TE gap above band 6 of a rectangular photonic crystal of round holes, with plane group pg

Light in the plane of an infinite crystal obeys −∇·(∇H/ε) = (2πν)² H, for the field perpendicular to the plane, where ν is 1 over the vacuum wavelength. The cell is spanned by perpendicular vectors of lengths 1 and 0.8. With centres in fractional coordinates, ε = 1 in discs of radius 0.2 centred at (0.1, 0.7) and (0.9, 0.2); ε = 1 in discs of radius 0.15 centred at (0.45, 0) and (0.55, 1/2); and ε = 9 elsewhere. Bound max ν₆(k) and min ν₇(k) over the Brillouin zone.

Bounds, including that on |k|, are rounded outwards (lower ones down, upper ones up). So are the percentages that bound gap/midgap, which come from the printed bounds on ν.

Wave vectors are listed in the reciprocal basis, so exp(2πi G·r) is periodic for integers G = (h, j), and |G|² = h² + 1.5625j². The discs fill f = 2×π×0.2²/0.8 ≈ 0.31416 and 2×π×0.15²/0.8 ≈ 0.1767 of the cell. So 1/ε has mean 0.5474 and Fourier coefficients (8/9) × Σ f F S, where F = 2J₁(x)/x at x = 2π|G| × radius, and S is the mean of exp(−2πi G·r) over the centres. These are the first few, with each entry calculated from unrounded values:

G | G² | x | F | S | coefficient
(1, 0) | 1 | 1.26, 0.94 | 0.815, 0.893 | 0.809, −0.951 | 0.0508
(0, 1) | 1.5625 | 1.57, 1.18 | 0.722, 0.836 | 0, 0 | 0
(1, 1) | 2.5625 | 2.01, 1.51 | 0.573, 0.741 | 0.559 + 0.182i, −0.309i | 0.0894 − 0.0069i
(2, 0) | 4 | 2.51, 1.88 | 0.393, 0.617 | 0.309, 0.809 | 0.1123
(2, 1) | 5.5625 | 2.96, 2.22 | 0.238, 0.497 | 0.905 + 0.294i, 0.588i | 0.0601 + 0.0654i
(0, 2) | 6.25 | 3.14, 2.36 | 0.181, 0.449 | −0.809 − 0.588i, 1 | 0.0296 − 0.0297i
(1, 2) | 7.25 | 3.38, 2.54 | 0.110, 0.384 | −0.655 − 0.476i, −0.951 | −0.0775 − 0.0146i

Write [g] for a function's matrix in the kept plane waves. Ritz's method, with [1/ε], gives upper bounds. By Cauchy–Schwarz, multiplication by a positive g is at least the operator that is [1/g]⁻¹ on those waves and 0 on the rest. Apply that to g = 1/ε − 1/c, with a constant c > 9. The omitted waves then decouple and see ε = c. So replacing [1/ε] by 1/c + [1/g]⁻¹ gives lower bounds, so long as each omitted wave has |k + G|² ≥ cν².

Symmetry and time reversal leave 1/4 of the zone, a quadrilateral with corners Γ = (0, 0), X = (1/2, 0), Y = (0, 1/2) and S = (1/2, 1/2). There |k| ≤ 0.801, so c = (least omitted |G| − 0.801)²/0.96², rounded down, serves up to ν = 0.96. The usual inverse rule, [ε]⁻¹, is the limit c → ∞, which has no such guarantee. Where a coarse search puts the edges:

waves | next G² | c | ν₆ at S | ν₇ at (3/8, 0) | ν₇ by the inverse rule | time
21 | 9 | 5.24 | ≤ 1.122, no lower bound | ≤ 1.079, no lower bound | 0.812 | 4 ms
59 | 25 | 19.1 | [0.701, 0.869] | [0.786, 0.978] | 0.817 | 18 ms
199 | 80.5625 | 72.5 | [0.723, 0.782] | [0.821, 0.890] | 0.824 | 0.2 s
603 | 239.0625 | 233 | [0.726, 0.754] | [0.827, 0.863] | 0.828 | 2.7 s

With 603 waves, the symmetry points and corners have:

k | vacuum ν² | ν₆ | ν₇
Γ | 0, 1 (×2), 25/16 (×2), 41/16 (×4) | [0.715, 0.741] | [0.835, 0.870]
X | 1/4 (×2), 29/16 (×4), 9/4 (×2) | [0.691, 0.720] | [0.828, 0.865]
Y | 0.39 (×2), 1.39 (×4), 3.52 (×2) | [0.656, 0.683] | [0.906, 0.942]
S | 0.64 (×4), 2.64 (×4) | [0.726, 0.754] | [0.872, 0.907]

The quadratic form is convex in k. So on a triangle, the top Ritz value in the centre's six lowest states is greatest at a corner, and bounds ν₆ from above. Five triangles give ν₆ ≤ 0.801:

corners | its ν there
Γ, Y, (1/4, 1/4) | 0.773, 0.720, 0.751
Γ, X, (1/4, 1/4) | 0.765, 0.767, 0.760
(1/4, 1/4), Y, S | 0.758, 0.703, 0.801
(1/4, 1/4), X, (1/2, 1/4) | 0.769, 0.738, 0.749
(1/4, 1/4), (1/2, 1/4), S | 0.758, 0.753, 0.783

For ν₇, take the lower-bound form, replace it by its tangent in k at the centre, and add a large penalty, of rank six, on its own six lowest states there. The least eigenvalue is then at most ν₇², and concave in k, so it's least at a corner. Five triangles give ν₇ ≥ 0.800:

corners | its ν there
Γ, Y, (1/4, 1/4) | 0.800, 0.885, 0.849
Γ, X, (1/4, 1/4) | 0.812, 0.803, 0.843
(1/4, 1/4), Y, S | 0.847, 0.892, 0.838
(1/4, 1/4), X, (1/2, 1/4) | 0.837, 0.806, 0.856
(1/4, 1/4), (1/2, 1/4), S | 0.846, 0.856, 0.853

Now bisect the worst cell repeatedly, each half keeping its parent's bound if that is better.

triangles | max ν₆ ≤ | min ν₇ ≥ | gap/midgap ≥ | time
2 + 2 | 0.838 | 0.772 | not proved | 2.9 s
5 + 5 | 0.801 | 0.800 | not proved | 9.1 s
20 + 20 | 0.759 | 0.824 | 8.2% | 42 s
80 + 80 | 0.754 | 0.827 | 9.2% | 170 s

So 0.754 < ν < 0.827 has no TE mode. Conversely ν₆ ≥ 0.726 at S and ν₇ ≤ 0.863 at (3/8, 0), which encloses both edges and limits the ratio to 17.3%. Before rounding, the cutoff's uncertainty in those two levels makes up nearly all of the enclosures' combined width. The Ritz states of ν₆ at S and ν₇ at Γ hold 86% and 72% of their electric energy where ε = 9.

With 293 waves and other sizes:

radius | max ν₆ | min ν₇
0.17, 0.12 | [0.645, 0.673] | [0.704, 0.746]
0.19, 0.14 | [0.693, 0.729] | [0.779, 0.836]
0.21, 0.16 | [0.761, 0.822] | [0.869, 0.939]